A sum of squares for a Kitaev–Γ model on a square

Each site has a spin ½ with Pauli matrices X, Y, Z, and a string is a product of these. Enclose the lowest eigenvalue E₀ of
  H = −Z₁Z₂ − X₁X₄ − X₂X₃ − Z₃Z₄ + 2X₁Y₂ + 2Y₁X₂ + 2Y₁Z₄ + 2Z₁Y₄ + 2Y₂Z₃ + 2Z₂Y₃ + 2X₃Y₄ + 2Y₃X₄

Bounds are rounded outwards (lower ones down, upper ones up). Unless stated otherwise, percentages come from the rounded numbers as printed.

Giving each term its own lowest eigenvalue, E₀ ≥ −20. The aim is to write the energy as a constant plus squares A†A, whose means cannot be negative. H is unchanged by the site permutations (1 2)(3 4) and (1 3)(2 4). Average the ground state over the group that these generate, and write ≃ between operators that then have equal means. Then H ≃ −2Z₁Z₂ − 2X₁X₄ + 8Y₁X₂ + 8Y₁Z₄. In A†A, two strings with real coefficients leave a cross term only if they commute, and a relative factor i reverses that. Take
  A₁ = 1 + 3iY₁Z₂X₄ − iZ₂Z₃Y₄ + 4Z₁Y₃ + 2Z₂X₄
    A₁†A₁ = 31 + 8Z₁Y₃ + 4Z₂X₄ + 24X₁Z₂Y₃X₄ + 8Z₁Z₂X₃Y₄ + 4Z₃Z₄ + 16Z₁Z₂Y₃X₄ ≃ 31 + 8Y₁Z₃ + 4Z₁X₃ + 24X₁Y₂Z₃X₄ + 24Z₁Z₂Y₃X₄ + 4Z₁Z₂
  A₂ = 10 − 2Z₁Z₂ − 2X₂X₃ + 3Y₁Z₄ + 3Z₁Y₄ + Y₂Z₃ − Z₂Y₃ + X₃Y₄ + 5Y₃X₄
    A₂² = 154 − 40Z₁Z₂ − 42X₂X₃ + 60Y₁Z₄ + 60Z₁Y₄ + 24Y₂Z₃ − 24Z₂Y₃ + 20X₃Y₄ + 100Y₃X₄ − 12Z₂Y₄ + 4Z₁Y₃ − 4Z₁Z₂X₃Y₄ − 20Z₁Z₂Y₃X₄ − 12Y₁X₂X₃Z₄ − 12Z₁X₂X₃Y₄ − 4X₂Y₄ + 18X₁X₄ + 6Y₁Y₂Z₃Z₄ − 6Y₁Z₂Y₃Z₄ + 6Z₁Y₂Z₃Y₄ − 6Z₁Z₂Y₃Y₄ + 6Z₁X₃ − 10Z₂X₄ + 10Z₃Z₄ ≃ 154 − 30Z₁Z₂ − 24X₁X₄ + 120Y₁Z₄ + 120Y₁X₂ − 8Y₁Z₃ − 24Z₁Z₂Y₃X₄ − 24X₁Y₂Z₃X₄ − 4Y₁X₃ − 4Z₁X₃
Let W = A₁†A₁ + A₂², and compare it with the energy term by term:
operator | coefficient in W | in 15H
Z₁Z₂ | 4 − 30 = −26 | −30
X₁X₄ | −24 | −30
Y₁X₂ | 120 | 120
Y₁Z₄ | 120 | 120
Y₁Z₃ | 8 − 8 = 0 | 0
Z₁X₃ | 4 − 4 = 0 | 0
X₁Y₂Z₃X₄ | 24 − 24 = 0 | 0
Z₁Z₂Y₃X₄ | 24 − 24 = 0 | 0
Y₁X₃ | −4 | 0
1 | 31 + 154 = 185 | 0
So 15H ≃ W − 185 − 4Z₁Z₂ − 6X₁X₄ + 4Y₁X₃. As ⟨W⟩ ≥ 0 and no string's mean exceeds 1 in size, E₀ ≥ (−185 − 4 − 6 − 4)/15 = −199/15 ≥ −13.2667.

For an upper bound, start from the state with Y₁X₂ = X₁Y₂ = Y₃X₄ = X₃Y₄ = −1. With c = cos θ and s = sin θ, U = exp(iθG/2) has U†PU = cP + i·sPG if P anticommutes with G. Apply U in turn for
  G = Z₂Z₃Y₄, c₁ = 24/25, s₁ = −7/25
  G = Y₂X₃X₄, c₂ = 24/25, s₂ = −7/25
  G = Z₁Y₂Z₄, c₃ = 24/25, s₃ = −7/25
  G = X₁X₂Y₄, c₄ = 24/25, s₄ = −7/25
Only products of the fixed strings have nonzero means in the starting state, so ⟨Z₁Z₂⟩ = c₂c₃ = 576/625, ⟨X₁X₄⟩ = c₂s₃s₄ = 1176/15625, ⟨X₂X₃⟩ = s₁s₂c₃ = 1176/15625, ⟨Z₃Z₄⟩ = c₁c₄ = 576/625, ⟨X₁Y₂⟩ = −c₁c₃c₄ = −13824/15625, ⟨Y₁X₂⟩ = −c₁c₂c₄ = −13824/15625, ⟨Y₁Z₄⟩ = c₁s₃ = −168/625, ⟨Z₁Y₄⟩ = c₁c₂s₄ = −4032/15625, ⟨Y₂Z₃⟩ = s₂c₄ = −168/625, ⟨Z₂Y₃⟩ = s₁c₃c₄ = −4032/15625, ⟨X₃Y₄⟩ = −c₁c₂c₃ = −13824/15625, ⟨Y₃X₄⟩ = −c₂c₃c₄ = −13824/15625. This gives ⟨H⟩ = −576/625 − 1176/15625 − 1176/15625 − 576/625 + 2·(−13824/15625) + 2·(−13824/15625) + 2·(−168/625) + 2·(−4032/15625) + 2·(−168/625) + 2·(−4032/15625) + 2·(−13824/15625) + 2·(−13824/15625) ≤ −11.1790.

Hence −13.2667 ≤ E₀ ≤ −11.1790, a gap of 19% of the trial energy's depth below the spectrum's mean (at 0). Numerically (uncertified) E₀ ≈ −12.1680, so the lower bound has 53% of the slack. Of the unrounded lower bound's slack in the ground state, in shares rounded to add up, the squares in turn hold 20%, 37%, and the leftover terms 43%.